A two-dimensional donor with Rashba coupling, in a Zeeman field

In effective atomic units, H = ½p² + (σ_xp_y − σ_yp_x) − 0.1σ_z − 1/r, with Pauli matrices σ. Enclose E, the second level with J_z = L_z + σ_z/2 = 1/2, in the 2D continuum.

Bounds, including intermediate ones, are rounded outwards (lower ones down, upper ones up), and each ε up to which W ≥ 0 is proved is rounded down. Gaps and percentages come from the printed numbers.

Without the attraction, H₀ has the lowest band ½p² − √(p_y² + p_x² + 0.1²). At its minimum the spin makes an angle with the field whose cosine is 0.1, and the energy is E₀ = −1²/2 − 0.1²/2 = −0.505.

Giving 0.2p² to the attraction puts its second level in this sector, n = 3/2, at −(2/9)/0.4. Then the band of H₀ − 0.2p² starts at −1²/1.2 − 0.6·0.1²/2 ≥ −0.8364. Together, E ≥ −1.3920.

To prove E ≥ ε, show that H − ε has at most one negative eigenvalue. For a share t of the kinetic energy, write H − ε = [t(p² + λ²)/2 − 1/r] + W. The bracket is diagonal in the Sturmians, which are Coulomb functions with the common exponent λ and ⟨1/r⟩ = 1. Its entries are tλn − 1, with n = radial nodes + |m| + ½, so only the first few are negative. If W ≥ 0, then W ≥ WP(PWP)⁻¹PW for any projector P (Aronszajn), and with P on a few Sturmians that leaves a finite matrix.

Now P takes all Sturmians with n ≤ N. The upper bound is Rayleigh–Ritz's in the same shells, with its own λ, and both are checked in interval arithmetic.
N | functions | λ | t | lower | upper | gap/binding | seconds, given λ
3/2 | 3 | 1.3 | 0.38 | −1.14 | −0.32 | 2.3 | 0.009
5/2 | 5 | 1.4 | 0.28 | −0.98 | −0.72 | 0.73 | 0.009
9/2 | 9 | 1.4 | 0.23 | −0.881 | −0.847 | 0.095 | 0.009
13/2 | 13 | 1.4 | 0.22 | −0.8651 | −0.8618 | 0.0092 | 0.009
19/2 | 19 | 1.4 | 0.22 | −0.863488 | −0.863415 | 2.0e-4 | 0.009
27/2 | 27 | 1.4 | 0.22 | −0.86345644 | −0.86345610 | 9.5e-7 | 0.009
The binding energy obeys 0.35845610 ≤ E₀ − E ≤ 0.35845644, and relative gaps use its lower end. The earlier lower bound falls short of the best upper one by 147% (shared kinetic energy).

At N = 19/2 and λ = 1.4, a small t leaves more Sturmians with tλn < 1, and a large t makes W ≥ 0 fail sooner:
t | 1/(tλ) | W ≥ 0 is proved up to ε = | lower
0.02 | 35.7 | −0.5348 | none found
0.06 | 11.9 | −0.5955 | none found
0.1 | 7.14 | −0.6581 | −0.86392
0.22 | 3.25 | −0.8606 | −0.863488
0.44 | 1.62 | −1.3269 | −1.327

The best Ritz function's moments (uncertified) are ⟨1/r⟩ ≈ 0.615, ⟨r⟩ ≈ 2.22, ⟨σ_xp_y − σ_yp_x⟩ ≈ −1.07 and ⟨σ_z⟩ ≈ 0.227. The weights of abs(m) = 0 and 1 are 0.6137 and 0.3863.

Other levels, bounded the same way:
sector | level | lower | upper | level − E ≥ | ≤
J_z = −1/2 | 1 | −2.82306 | −2.82304 | −1.95961 | −1.95958
J_z = 3/2 | 1 | −1.09771 | −1.09770 | −0.23426 | −0.23424
J_z = −3/2 | 1 | −1.07229 | −1.07228 | −0.20884 | −0.20882
J_z = 1/2 | 1 | −2.94557 | −2.94555 | −2.08212 | −2.08209

Varying a factor on the coupling:
factor | E₀ | binding at least | at most
0.3 | −0.1 | 0.27164 | 0.27167
0.7 | −0.2552 | 0.33368 | 0.33369
1 | −0.505 | 0.35845 | 0.35846
1.4 | −0.9826 | 0.38579 | 0.38580